Band bottom of a hexagonal array of quantum dots with space group P3̄

A particle in the infinite continuum has H = −∇²/(4π²) + V. The cell is spanned by two unit vectors 120° apart and a perpendicular one of length 1. With centres in fractional coordinates, V = −3 in balls of radius 0.12 centred at (1/60, 2/3, 0.65), (1/3, 0.35, 0.65), (0.35, 1/60, 0.35), (0.65, 59/60, 0.65), (2/3, 0.65, 0.35) and (59/60, 1/3, 0.35); and V = 0 elsewhere. Bound its least energy E₀.

Bounds are rounded outwards (lower ones down, upper ones up), and each term in a sum's upper bound is rounded up. Percentage widths come from the printed numbers.

The balls fill f = 6×(4π/3)×0.12³/(√3/2) ≈ 0.050148 of the cell. So ⟨V⟩ ≈ −0.150444, its variance is σ² ≈ 0.4287, and −3 ≤ E₀ ≤ −0.1504. Wave vectors are listed in the reciprocal basis, so exp(2πi G·r) is periodic for integers G = (h, j, l), and |G|² = (4/3)[h² + hj + j² + 0.75l²]. The ground state is periodic, and every wave but the constant has kinetic energy t = |G|² ≥ 1. Temple's bound fails, since 1 − 3 doesn't exceed ⟨V⟩. Capping all those t at 1 lowers H to 1 + V minus the projector on the constant. So E is a lower bound if 1 + V − E is positive, with harmonic mean at least 1. At E = −2.0726 that mean is 1/(0.050148/0.0726 + 0.949852/3.0726) ≈ 1.00012.

The Fourier coefficients are V(G) = V f F S, where F = 3(sin x − x cos x)/x³ at x = 2π|G| × radius, and S is the mean of exp(−2πi G·r) over the centres. Let w sum |V(G)|² over a set of equivalent G, so that by Parseval the w total σ². Off the constant, H ≥ t − 3, so by the Schur complement any E below −2 with Σ w/(t − 3 − E) ≤ ⟨V⟩ − E is a lower bound. Try E = −2.008, with F and w calculated from unrounded values:

G | count | t | x | F | S | w | w/(t − 0.992) ≤
(0, 0, 1) | 2 | 1 | 0.75 | 0.944 | −0.588 | 0.01394535 | 1.74317
(1, 0, 0) | 6 | 4/3 | 0.87 | 0.926 | −0.031 | 0.0001126 | 0.00033
(1, 0, 1) | 6 | 7/3 | 1.15 | 0.873 | 0.062 | 0.000396 | 0.00030
(0, 1, 1) | 6 | 7/3 | 1.15 | 0.873 | −0.025 | 6.63×10⁻⁵ | 0.00005
(1, 1, 0) | 6 | 4 | 1.51 | 0.790 | −0.494 | 0.0207 | 0.00689
(0, 0, 2) | 2 | 4 | 1.51 | 0.790 | −0.309 | 0.00270 | 0.00090
(2, −1, 1) | 6 | 5 | 1.69 | 0.743 | 0.984 | 0.07256 | 0.01811
(1, 1, 1) | 6 | 5 | 1.69 | 0.743 | −0.403 | 0.01216 | 0.00304

The remaining 0.30606, or 71% of σ², has t ≥ 16/3 and adds at most 0.07050. The total, 1.84329, is under ⟨V⟩ − E ≥ 1.85755, so E₀ ≥ −2.008, which beats −2.0726.

In real space, cut out a ball of radius 0.218 around each dot, with a free (Neumann) wall, which can only lower the energy. These don't overlap, and H ≥ 0 between them. At E = −0.6033 the radial solution sin(qr)/r has q ≈ 9.727, no node, and u′/u ≈ −4.180 at r = 0.12. The outer solution, with decay rate 4.880 and no slope at the wall, has the lower value −4.181 there. Joined, they make a positive u with Hu ≥ Eu, so E₀ ≥ −0.6033, which is better than −2.008.

Now keep all waves below t = Λ, and write [g] for a function's matrix in them. Schur's bound subtracts ([V²] − [V]²)/(Λ − 3 − E) from [V]. Capping the kinetic energy at Λ replaces [V] by [1/(Λ + V − E)]⁻¹ − Λ + E, since a positive g is at least [1/g]⁻¹. Either way, E is a lower bound if t plus that matrix has no eigenvalue below E.

waves | Λ | Ritz (upper) | Schur | capped | width/(⟨V⟩ − E₀) | time
1 | 1 | −0.15 | −2.21 | −2.08 | 2372% | 5 ms
21 | 4 | −0.16 | −0.52 | −0.48 | 393% | 6 ms
59 | 19/3 | −0.19 | −0.35 | −0.32 | 160% | 11 ms
145 | 12 | −0.213 | −0.262 | −0.255 | 52% | 40 ms
405 | 25 | −0.2308 | −0.2400 | −0.2393 | 10% | 0.3 s
1057 | 44 | −0.2318 | −0.2360 | −0.2359 | 5.0% | 3.7 s

So −0.2359 ≤ E₀ ≤ −0.2318. The table's percentages take ⟨V⟩ − E₀ as 0.081356. From 145 waves on, the width falls about as Λ^−1.8. The Ritz state has kinetic energy 0.11, and 12% of its weight in the balls, which fill 5.0%.

Second-order perturbation theory has Σw/t ≈ 0.01395 + 0.00008 + 0.00017 + 0.00003 + 0.00518 + 0.00068 + 0.01451 + 0.00243, plus at most 0.05739. Its energy, in [−0.2449, −0.1874], isn't placed on either side of E₀ by these bounds.

At other strengths:

V scaled by | ⟨V⟩ | capped, one wave | E₀ from 405 waves
−1 | 0.1504 | 0.0379 | [0.1066, 0.1090]
0.25 | −0.0376 | −0.1058 | [−0.04171, −0.04140]
1 | −0.1504 | −2.0726 | [−0.2393, −0.2308]
4 | −0.6018 | −11.0545 | [−4.18, −3.65]